O(5) quantum rotors on the square–octagon lattice

Each site of the infinite square–octagon lattice (the 4.8.8 tiling, whose squares are joined by link bonds) has a unit vector n with 5 components, whose squared angular momentum L² has levels l(l + 3). A site has 2 square bonds and 1 link bond.
H = ½ Σ L_i² − (3/2) Σ_square n_i·n_j − ¾ Σ_link n_i·n_j.
Bound the ground-state energy per site, e.

Bounds are rounded outwards (lower ones down, upper ones up). Gaps come from the printed bounds.

Write the coupling as −(15/8)n·γn, where the matrix γ has 0.4 on square bonds and 0.2 on link bonds. Then −1 ≤ γ ≤ 1, and dropping L² gives e ≥ −15/8. Next give each bond the share |γ_ij| of its ends' kinetic energy. Its ground state is rotation invariant, and there it is |γ_ij| times the pendulum L² − (15/4) cos θ, with cos θ = n_i·n_j, which is tridiagonal on the zonal harmonics C_l, since cos θ C_l = ((l + 3)C_(l+1) + l C_(l−1))/(2l + 3). Its off-diagonal entries are negative, so putting any positive numbers in place of the C_l bounds it by the least ratio of a row's value to its C_l. Successive ratios C_l/C_(l−1) = 0.173, 0.103, 0.0775, 1, 1, … give at least −0.6488. The shares add up to ½ per site, so e ≥ −0.325.

Completing a square gives L_i² ≥ div F_i − F_i² for any tangent field F_i. For a matrix B = b(γ), let F_i be the part of (Bn)_i tangent to the sphere, and s = n_i·(Bn)_i. Then L_i² ≥ 4(B_ii − s) + s² − (Bn)_i², and s² − 4s ≥ −4. What is left of H is a quadratic form in unit vectors, which its extreme eigenvalue bounds, so
e ≥ 2 tr b − 2 − ½ max(b² + (15/4)γ),
with the trace taken per site and the maximum over −1 ≤ γ ≤ 1. Closed walks, with steps u = 0.4 and v = 0.2, give tr γ² = 2u² + v² = 0.36, tr γ⁴ = 8u⁴ + 8u²v² + v⁴ = 0.2576 and tr γ⁶ = 32u⁶ + 60u⁴v² + 18u²v⁴ + v⁶ = 0.197184, while tr γ = tr γ³ = tr γ⁵ = 0.
b = 2.292 − 0.818γ has tr b = 2.292 and b² + (15/4)γ = 5.253264 + 0.000288γ + 0.669124γ² ≤ 5.9227, so e ≥ −0.378.
b = 2.286 − 0.865γ − 0.188γ² has tr b = 2.21832 and b² + (15/4)γ = 5.225796 − 0.20478γ − 0.111311γ² + 0.32524γ³ + 0.035344γ⁴ ≤ 5.2706, so e ≥ −0.199.
b = 2.256 − 0.831γ − 0.191γ² − 0.077γ³ has tr b = 2.18724 and b² + (15/4)γ = 5.089536 + 0.000528γ − 0.171231γ² − 0.029982γ³ + 0.164455γ⁴ + 0.029414γ⁵ + 0.005929γ⁶ ≤ 5.0896, so e ≥ −0.171.
The spherical model's b = √(4.96 − (15/4)γ) has tr b ≥ 2.1600 by Gauss quadrature, so e ≥ −0.160.

From above, independent rotors with |ψ|² = exp(κ cos θ) have ⟨cos θ⟩ = m(κ) = I_(5/2)(κ)/I_(3/2)(κ) and energy ½κm − (15/8)m². No κ that was tried goes below 0. Let h = (15/4)γn. The Jastrow state |ψ|² = exp(½β Σ n·h) has, by parts, the energy (½β − ½)⟨n·h⟩. Take β = 0.46. Given the neighbours, n·h has the mean |h|m(β|h|). As m(x)/x falls, |h| ≤ 15/4, and ⟨h²⟩ ≥ 81/16 by Griffiths' inequality, ⟨n·h⟩ ≥ 1.35m(1.725) ≥ 0.4307, and e ≤ −0.116. Let |ψ|² be the distribution of the directions of Gaussian vectors, each component with covariance R = (15/4 + 2.5 − (15/4)γ)^(−1/2). Their correlation ρ ≥ 0.1366 and 0.06815 across bonds gives ⟨n_i·n_j⟩ = (128/(45π))ρ ₂F₁(½, ½; 7/2; ρ²) ≥ 0.1238 and 0.06172. The kinetic energy is ⅛ of the Fisher information under rotations, which forgetting the lengths can't raise. So it is at most (5/2)(R_ii (R⁻¹)_ii − 1) ≤ 0.1043, and e ≤ 0.1043 − 3/2 × 0.1238 − 3/8 × 0.06172 ≤ −0.104.

The table collects the lower bounds, by the degree of b. Gaps to −0.116 are relative to the best trial state's |e|, 0.116.
method | e ≥ | gap | seconds
single bonds | −0.325 | 180% | –
degree 1 | −0.378 | 226% | 0.005
degree 2 | −0.199 | 72% | 0.007
degree 3 | −0.171 | 47% | 0.01
degree 5 | −0.162 | 40% | 0.01
degree 8 | −0.160 | 38% | 0.03
square root | −0.160 | 38% | 0.1
So −0.160 ≤ e ≤ −0.116. Second-order perturbation theory gives −(9/4 + 1/2 × 9/16)/20 ≈ −0.127, which isn't excluded. Spin waves give −15/8 + 2 × 1.809 ≈ 1.74, above a trial state.

With the coupling scaled, and the better lower bound's gap relative to the size of the upper bound:
factor | e ≥ (bonds) | e ≥ (square root) | e ≤ | state | gap
1/8 | −0.00552 | −0.00248 | −0.00197 | Jastrow | 26%
1/4 | −0.02187 | −0.00991 | −0.00785 | Jastrow | 26%
1/2 | −0.0860 | −0.0398 | −0.0308 | Jastrow | 29%
2 | −1.107 | −0.631 | −0.423 | Gaussian | 49%
4 | −3.27 | −2.27 | −1.63 | Gaussian | 39%
16 | −20.32 | −17.53 | −16.28 | product | 7.7%